Delsarte–Yudin bounds for 106 particles on the sphere S⁴ with the Gaussian core exp(−3r²)

N = 106 classical particles lie on the unit sphere in ℝ⁵, and r is the chord between two. The energy E sums exp(−3r²) over all 5565 pairs, and E₀ is its minimum.

Bounds are rounded outwards (lower ones down, upper ones up). Gaps come from the printed bounds.

With t = x·y = 1 − r²/2, a pair has f(t) = exp(6t − 6). The zonal polynomials of S⁴ are P₁ = t, P₂ = (5t² − 1)/4, P₃ = (7t³ − 3t)/4, P₄ = (21t⁴ − 14t² + 1)/8, P₅ = (33t⁵ − 30t³ + 5t)/8, P₆ = (429t⁶ − 495t⁴ + 135t² − 5)/64, … By the addition theorem, each structure factor S_k = 1 + (1/53) Σ_pairs P_k(t) is a sum of squares. For h = Σ c_k P_k,
E = 5618 c₀ − 53 h(1) + Σ_pairs (f − h) + 53 Σ_(k≥1) c_k S_k,
so E₀ ≥ 5618 c₀ − 53 h(1) if h ≤ f and c₁, c₂, … ≥ 0.

Where should h touch f? The uniform moments are ⟨t^j⟩ = 0, 1/5, 0, 3/35, 0, 1/21, 0, 1/33, 0, … If S₁ to S_m vanished, a particle's 105 partners would have Σ t^j = 106⟨t^j⟩ − 1 = −1, 101/5, −1, 283/35, −1, 85/21, −1, 73/33, −1, … up to j = m. Rule m, the Gauss or Radau quadrature for these sums, puts w partners at each root t of a polynomial. As f's derivatives are nonnegative, its Hermite interpolant there is an h ≤ f. Each has c_k ≥ 0, and proves E₀ ≥ 53 Σ w f. The last column is the rule's own 1 + Σ w P_(m+1)(t), which no real configuration can make negative. All entries are calculated from the unrounded t and w.
m | polynomial | t (w) | f(t) | lower bound | S_(m+1)
1 | 105t + 1 | −0.010 (105) | 0.002341 | 13 | −25
2 | (t + 1)(65t − 12) | −1 (17.21), 0.185 (87.79) | 6.144×10⁻⁶, 0.007504 | 34 | −27
3 | 125t² + 5t − 24 | −0.459 (51.25), 0.419 (53.75) | 0.0001582, 0.03056 | 87.4 | −11
4 | (t + 1)(84t² − 19t − 12) | −1 (5.01), −0.281 (59.25), 0.508 (40.74) | 6.144×10⁻⁶, 0.0004580, 0.05212 | 113.9 | −11
5 | 301t³ + 35t² − 119t − 5 | −0.670 (22.85), −0.042 (54.3), 0.595 (27.84) | 4.460×10⁻⁵, 0.001930, 0.08806 | 135.55 | −5.0
6 | (t + 1)(399t³ − 63t² − 133t + 9) | −1 (1.86), −0.539 (31.2), 0.066 (49.09), 0.630 (22.86) | 6.144×10⁻⁶, 9.786×10⁻⁵, 0.003693, 0.1087 | 141.41 | −4.1
7 | 294t⁴ + 105t³ − 161t² − 35t + 9 | −0.796 (9.59), −0.371 (34.28), 0.159 (41.52), 0.652 (19.61) | 2.084×10⁻⁵, 0.0002668, 0.006422, 0.1240 | 143.529 | −0.095
8 | (t + 1)(297t⁴ + 102t³ − 162t² − 34t + 9) | −1 (0.08), −0.789 (9.83), −0.367 (34.19), 0.160 (41.33), 0.652 (19.56) | 6.144×10⁻⁶, 2.177×10⁻⁵, 0.0002740, 0.006487, 0.1243 | 143.546 | 5.5
At m = 9, 33t⁵ + 1155t⁴ + 390t³ − 630t² − 135t + 35 has a root outside (−1, 1). Rule 8 has S₁₀ = 3.0, S₁₁ = −3.1, S₁₂ = 0.42, S₁₃ = 1.7, S₁₄ = 1.0.

For an explicit h of degree 5, round the nodes to −0.7, −0.7, 0, 0, 0.6, 0.6 (doubled where h is tangent). Calculated unrounded and shown to 6 decimals, f's divided differences are
order 0: 0.000037, 0.000037, 0.002479, 0.002479, 0.090718, 0.090718
order 1: 0.000223, 0.003488, 0.014873, 0.147065, 0.544308
order 2: 0.004664, 0.016264, 0.220321, 0.662071
order 3: 0.016571, 0.156967, 0.736249
order 4: 0.107998, 0.445601
order 5: 0.259695
h = 0.000037 + 0.000223(t + 0.7) + 0.004664(t + 0.7)² + 0.016571(t + 0.7)²t + 0.107998(t + 0.7)²t² + 0.259695(t + 0.7)²t²(t − 0.6)
= 0.002479 + 0.014873t + 0.004432t² + 0.076874t³ + 0.315754t⁴ + 0.259695t⁵
= 0.03043 + 0.109651 P₁ + 0.171947 P₂ + 0.178834 P₃ + 0.120287 P₄ + 0.062956 P₅.
Here f − h = (t + 0.7)²t²(t − 0.6)² f⁽⁶⁾(ξ)/720 ≥ 0, h(1) = 0.674105 and E₀ ≥ 135.2.

Rule 8 violates S₁₁ ≥ 0. Linear programs go further, with h ≤ f proved in interval arithmetic.
degree | k > 8 held at S_k ≈ 0 | nearest shells t (w) with w ≥ 0.01, uncertified | lower bound | next S_k ≤ −0.002 (k ≤ 26) | seconds
11 | 11 | −0.243 (25.85), 0.19 (37.26), 0.656 (18.92) | 143.723 | S₁₂ = −1.3 | 0.04
12 | 11, 12 | −0.161 (20.92), 0.202 (34.76), 0.657 (18.76) | 143.743 | S₁₃ = −1.0 | 0.05
13 | 11, 12, 13 | −0.019 (18.84), 0.233 (28.16), 0.659 (18.4) | 143.800 | S₁₈ = −0.13 | 0.05
18 | 11, 12, 13, 18 | −0.03 (18.89), 0.231 (28.71), 0.659 (18.41) | 143.800 | S₂₁ = −0.19 | 0.06
26 | 11, 12, 13, 18, 21 | −0.017 (18.53), 0.233 (28.1), 0.659 (18.4) | 143.801 | – | 0.1

The best of 1000 numerical descents has, numerically, 106 inequivalent sites, with t from −0.951 to 0.753. Its verified energy gives 143.801 ≤ E₀ ≤ 144.200. Random positions average 193.23, so the correlation energy (the amount that the upper bound saves) is 49.03. Relative to the correlation energy, the gap is 268% at degree 1, 225% at 2, 116% at 3, 62% at 4, 18% at 5, 5.7% at 6, 1.4% at 7, 1.3% at 8, 0.97% at 11, 0.93% at 12, 0.82% at 13, 0.82% at 18 and 0.81% at 26.

Of the remaining gap of 0.399, Σ (f − h) supplies 46.0% (all shares are uncertified, and from unrounded values). Here the trial's pairs are assigned to the relaxed optimum's nearest shell in t:
r | partners, relaxed | partners, trial | share of gap
0.826 | 18.4 | 19.26 | 34.4%
1.239 | 28.1 | 26.42 | 4.4%
1.426 | 18.5 | 19.15 | 0.2%
1.609 | 6.57 | 10.34 | under 0.1%
1.662 | 18.0 | 12.89 | under 0.1%
1.785 | 9.54 | 11.34 | 0.3%
1.918 | 5.89 | 5.6 | 6.7%
The S_k supply 54.0%, with 12.0% from those that the next table leaves out. Forbidding P_k at degree 26 adds the last column to the relative gap. A 0 means zero within the solvers' tolerance.
k | c_k | relaxed S_k | trial S_k | share of gap | loss
1 | 0.118 | 0 | 4.7×10⁻⁷ | under 0.1% | 291%
2 | 0.194 | 0 | 8.0×10⁻⁵ | 0.2% | 247%
6 | 0.0436 | 0 | 0.011 | 6.3% | 15%
7 | 0.0138 | 0 | 0.061 | 11.2% | 3.6%
8 | 0 | 0.94 | 1.7 | 0% | 0
9 | 0 | 4.1 | 3.2 | 0% | 0
10 | 0 | 1.7 | 1.1 | 0% | 0
11 | 0.00268 | 0 | 0.41 | 14.6% | 0.52%
13 | 0.00126 | 0 | 0.58 | 9.7% | 0.11%

No slack term can exceed the gap, so a ground state has S₁ ≤ 0.399/(53c₁) ≤ 0.064, or |Σx| ≤ 2.7.